Bounds on He₄H⁷⁺ (centred square, R = 2.5 bohr) carried over from other molecules

Two electrons move in the continuum around fixed nuclei: He(1), He(2), He(3) and He(4) go round a square, at a distance R from H at its centre, where R = 2.5. In atomic units Ĥ = h₁ + h₂ + 1/r₁₂, with h = −∇²/2 − 1/r_H − 2/r_He(1) − 2/r_He(2) − 2/r_He(3) − 2/r_He(4). Energies omit the nuclear repulsion, 4·2/2.5 + 4·4/3.536 + 2·4/5 ≈ 9.325. The point group is D4h, with H at (0, 0, 0) and He(1) at (2.50, 0, 0) and the others placed by symmetry. How well do certified results for other charges and sizes bound the energy E of its lowest singlet and triplet, with no new integral?

Bounds are rounded outwards (lower ones down, upper ones up), with L/κ and its weighted sum rounded down and the cost of missing charge up. Percentages come from the printed numbers.

Let another molecule have the certified lower bound L, and fit on some of these centres when enlarged κ times. Scaling gives κT − ΣZ/r + 1/r₁₂ ≥ L/κ with its charges Z, where T is the kinetic energy. Averaging over equivalent placings shares those charges out. From a library of solved molecules of comparable charge and size, a linear program picks some, with weights w that use no more repulsion than Ĥ has (Σw ≤ 1), and leave a share t = 1 − Σwκ ≥ 0 of T. If charges totalling z are missing once w is rounded down, they and tT are bounded like a hydrogenic atom, which costs z²/t for singlets and 5z²/(8t) for triplets. Then E is at least Σ wL/κ less that cost. Each row names a molecule, its charges and the centres that it is put on, and κ is the first two centres' distance here over that in the molecule (rounded up if irrational). The linear program is run with molecules of up to two, four and then five centres, and a run is left out if it closes under a tenth of the remaining gap to the direct upper bound below.

singlets of diatomics | L | κ | Z at H | Z at He(1) | L/κ | w
N₂¹²⁺ (7, 7) on H, He(1) | −57.682 | 2.5/1.5 = 5/3 | 7 | 1.75 | −34.610 | 1/7
N₂¹²⁺ (7, 7) on He(1), He(2) | −57.682 | 3.535534/1.5 ≈ 2.35703 | 0 | 3.5 | −24.473 | 0.11
weighted sum |  | 104447393/210000000 | 1 | 0.635 | −7.6364 | 177/700

With z = 4·1.365 and t = 105552607/210000000, E ≥ −7.6364 − 59.3111 = −66.9475.

singlets of up to five centres | L | κ | Z at H | Z at He(1) | L/κ | w
He₂H₃⁵⁺ (1, 2, 1, 2, 1) on H, He(1), He(2), He(3), He(4) | −6.570 | 2.5/2.5 = 1 | 1 | 1.5 | −6.570 | 0.208
He₃H₂⁶⁺ (2, 2, 1, 2, 1) on H, He(1), He(2), He(3), He(4) | −7.927 | 2.5/2.5 = 1 | 2 | 1.5 | −7.927 | 0.395
weighted sum |  | 0.603 | 0.998 | 0.9045 | −4.4978 | 0.603

With z = 0.002 + 4·1.0955 and t = 0.397, E ≥ −4.4978 − 48.4118 = −52.9096. From above, the library's best singlet trial function for this shape, that of He₂H₃⁵⁺ (1, 2, 1, 2, 1) on H, He(1), He(2), He(3), He(4), with κ = 1, has T ≤ 3.856, 1/r₁₂ ≤ 0.213 and Σ1/r ≥ 0.857 at H, 2.154 at He(1)/He(3) and 0.580 at He(2)/He(4), so E ≤ 3.856 + (0.213 − 0.857 − 4·2.154 − 4·0.580) ≤ −7.724.

triplets of diatomics | L | κ | Z at H | Z at He(1) | L/κ | w
BLi⁶⁺ (5, 3) on He(1), H | −19.815 | 2.5/2.5 = 1 | 3 | 1.25 | −19.815 | 0.163
NH⁶⁺ (7, 1) on He(1), H | −30.191 | 2.5/2.5 = 1 | 1 | 1.75 | −30.191 | 0.508
weighted sum |  | 0.671 | 0.997 | 1.09275 | −18.5669 | 0.671

With z = 0.003 + 4·0.90725 and t = 0.329, E ≥ −18.5669 − 25.0597 = −43.6266.

triplets of up to five centres | L | κ | Z at H | Z at He(1) | L/κ | w
He₂H₃⁵⁺ (1, 2, 1, 2, 1) on H, He(1), He(2), He(3), He(4) | −6.569 | 2.5/2.5 = 1 | 1 | 1.5 | −6.569 | 0.208
He₃H₂⁶⁺ (2, 2, 1, 2, 1) on H, He(1), He(2), He(3), He(4) | −7.820 | 2.5/2.5 = 1 | 2 | 1.5 | −7.820 | 0.395
weighted sum |  | 0.603 | 0.998 | 0.9045 | −4.4553 | 0.603

With z = 0.002 + 4·1.0955 and t = 0.397, E ≥ −4.4553 − 30.2574 = −34.7127. From above, the library's best triplet trial function for this shape, that of He₂H₃⁵⁺ (1, 2, 1, 2, 1) on H, He(1), He(2), He(3), He(4), with κ = 1, has T ≤ 3.864, 1/r₁₂ ≤ 0.212 and Σ1/r ≥ 0.855 at H, 2.156 at He(1)/He(3) and 0.580 at He(2)/He(4), so E ≤ 3.864 + (0.212 − 0.855 − 4·2.156 − 4·0.580) ≤ −7.723.

Solving this system directly shows the losses. In brackets is each bound's distance from the direct upper bound, relative to the ionization energy (the ion's ground energy, from a separate trial function, less this level's upper bound: −4.057 + 7.794 = 3.737 for ¹A₁g, −4.057 + 7.760 = 3.703 for ³Eu):

spin | direct enclosure | direct, without electron repulsion | carried lower bounds | carried upper bound
singlet | [−7.795513, −7.794519] | −8.114 (8.5%) | −66.9475 (1583%), −52.9096 (1207%) | −7.724 (1.9%)
triplet | [−7.76323, −7.76083] | −8.019 (7.0%) | −43.6266 (969%), −34.7127 (728%) | −7.723 (1.0%)